Making a bootstrap see the offset charge of a loop of four Josephson junctions

Superconducting islands 1, 2 and 3 and the ground, 0, are joined by the junctions 1–0, 1–2, 2–3 (area 0.75) and 3–0. A junction of the default area, 1, has capacitance C and Josephson energy 0.25, in units of e²/2C. H = 4(n − g)ᵀc⁻¹(n − g) + V, where c is the capacitance matrix in units of C, nⱼ = −i ∂/∂φⱼ counts Cooper pairs, with no cut-off, the offset charges are g = (0.4, 0, 0.5), and
  V = −0.25 cos φ₁ − 0.25 cos φ₃ − 0.25 cos(φ₁ − φ₂) − 0.1875 cos(φ₂ − φ₃).
Bound the ground energy E₀.

Bounds, including those on the charging energy, ε and the shift, are rounded outwards (lower ones down, upper ones up). Gaps and percentages come from the printed numbers.

Here c = [2, −1, 0; −1, 1.75, −0.75; 0, −0.75, 1.75], so the charging energy at g = 0 is (40n₁² + 56n₁n₂ + 24n₁n₃ + 56n₂² + 48n₂n₃ + 40n₃²)/13. With the offsets it is (200n₁² + 280n₁n₂ + 120n₁n₃ + 280n₂² + 240n₂n₃ + 200n₃² − 220n₁ − 232n₂ − 248n₃ + 106)/65. With uⱼ = exp(iφⱼ), n − g has the same commutators as n, so squares alone can't prove more than the ground energy at g = 0. But charges are integers, which makes each of these products P nonnegative:
  n₁(n₁ − 1), n₂(n₂ − 1), n₃(n₃ − 1), (n₁ + n₂)(n₁ + n₂ − 1), (n₁ + n₃)(n₁ + n₃ − 1), (n₂ + n₃)(n₂ + n₃ − 1), (n₁ − n₃)(n₁ − n₃ + 1), (n₁ − n₂)(n₁ − n₂ − 1), (n₂ − n₃)(n₂ − n₃ + 1), (n₁ + n₂ + n₃)(n₁ + n₂ + n₃ − 1)

Subtracting
  0.5n₁(n₁ − 1) + 1.2n₃(n₃ − 1) + 0.8(n₁ + n₂)(n₁ + n₂ − 1) + (n₂ + n₃)(n₂ + n₃ − 1)
leaves the charging energy (231n₁² + 352n₁n₂ + 240n₁n₃ + 326n₂² + 220n₂n₃ + 114n₃² − 271n₁ − 230n₂ − 210n₃ + 212)/130, which is at least 0.8409 for all real n. Its offset can only raise the energy, so E₀ ≥ 0.8409 + min ε, where ε is the local energy of any exp F under (231n₁² + 352n₁n₂ + 240n₁n₃ + 326n₂² + 220n₂n₃ + 114n₃²)/130 + V. Take
  F = 0.13 cos φ₁ + 0.2 cos φ₃ + 0.13 cos(φ₁ − φ₂) + 0.11 cos(φ₂ − φ₃)
  ∂₁F = −0.13 sin φ₁ − 0.13 sin(φ₁ − φ₂)
  ∂₂F = 0.13 sin(φ₁ − φ₂) − 0.11 sin(φ₂ − φ₃)
  ∂₃F = −0.2 sin φ₃ + 0.11 sin(φ₂ − φ₃)
  ε = (−145904 − 49400 cos φ₁ − 20350 cos φ₂ − 194000 cos φ₃ + 39039 cos 2φ₁ + 62400 cos(φ₁ + φ₃) − 108160 cos(φ₁ − φ₃) − 117000 cos(φ₁ − φ₂) − 3500 cos(φ₂ − φ₃) + 45600 cos 2φ₃ + 18590 cos(2φ₁ − φ₂) + 16016 cos(φ₁ + φ₂ − φ₃) − 10816 cos(φ₁ − φ₂ + φ₃) − 5200 cos(φ₁ − φ₂ − φ₃) + 1760 cos(φ₂ − 2φ₃) + 34645 cos(2φ₁ − 2φ₂) + 45760 cos(φ₁ − 2φ₂ + φ₃) + 26620 cos(2φ₂ − 2φ₃))/2600000
A sum of squares proves ε ≥ −0.23, so E₀ ≥ 0.6109. On the charge states (0, 0, 0), (0, 0, 1), (0, 1, 0), (1, −1, 1), (1, 0, 0), (1, 0, 1),
  H = [106/65, −0.125, 0, 0, −0.125, 0; −0.125, 58/65, −0.09375, −0.125, 0, −0.125; 0, −0.09375, 154/65, 0, −0.125, 0; 0, −0.125, 0, 30/13, −0.09375, 0; −0.125, 0, −0.125, −0.09375, 86/65, −0.125; 0, −0.125, 0, 0, −0.125, 158/65],
and the vector (0.17, 1, 0.07, 0.09, 0.1, 0.09) gives E₀ ≤ 0.842.

Level L imposes ⟨O†O⟩ ≥ 0 on products of up to L of V's exponentials, or up to L − 1 and one charge, and ⟨O†PO⟩ ≥ 0 on products of up to L − 1. The duals are checked exactly. The gap is the distance to the best upper bound, relative to the shift E₀(g) − E₀(0) ≈ 0.865.

L | free moments | lower bound without P | with P | gap | seconds
1 | 38 | −0.09 | 0.68 | 0.17 | 0.03
2 | 340 | −0.0355 | 0.8283 | 0.0015 | 7

A trial state with all |nⱼ| ≤ 9 gives E₀ ≤ 0.8296. At g = 0, the last bound without P and a similar trial state put E₀(0) in [−0.0355, −0.0353], so the shift lies in [0.8636, 0.8651]. At level 2 the heaviest term with P is about 1.2 O†PO, with P = n₃(n₃ − 1) and O ≈ 1 + 0.1u₁ − 0.1u₁⁻¹, rounded to tenths and without any smaller terms.

kept at level 2 (selected cases) | lower bound | part of the full gain
no P | −0.0355 | 0%
only ⟨P⟩ ≥ 0 | 0.7869 | 95.2%
only single islands' P | 0.8109 | 98.0%
only P = n₁(n₁ − 1) | 0.2766 | 36.1%
only P = n₂(n₂ − 1) | −0.0355 | 0%
only P = n₃(n₃ − 1) | 0.4914 | 61.0%
only P = (n₁ + n₂)(n₁ + n₂ − 1) | 0.3227 | 41.5%
only P = (n₁ + n₃)(n₁ + n₃ − 1) | −0.0251 | 1.2%
only P = (n₂ + n₃)(n₂ + n₃ − 1) | 0.4166 | 52.3%
only P = (n₁ + n₂ + n₃)(n₁ + n₂ + n₃ − 1) | −0.0159 | 2.3%
everything | 0.8283 | 100%

The last optimum without P has ⟨n⟩ = g, and its least ⟨P⟩ is ⟨n₃(n₃ − 1)⟩ = −0.25, which no integer charge allows.

As the first offset varies:

g₁ | E₀, from level 2 and a trial state
0 | [0.61219, 0.61263]
0.1 | [0.61234, 0.61288]
0.2 | [0.63586, 0.63650]
0.3 | [0.70579, 0.70663]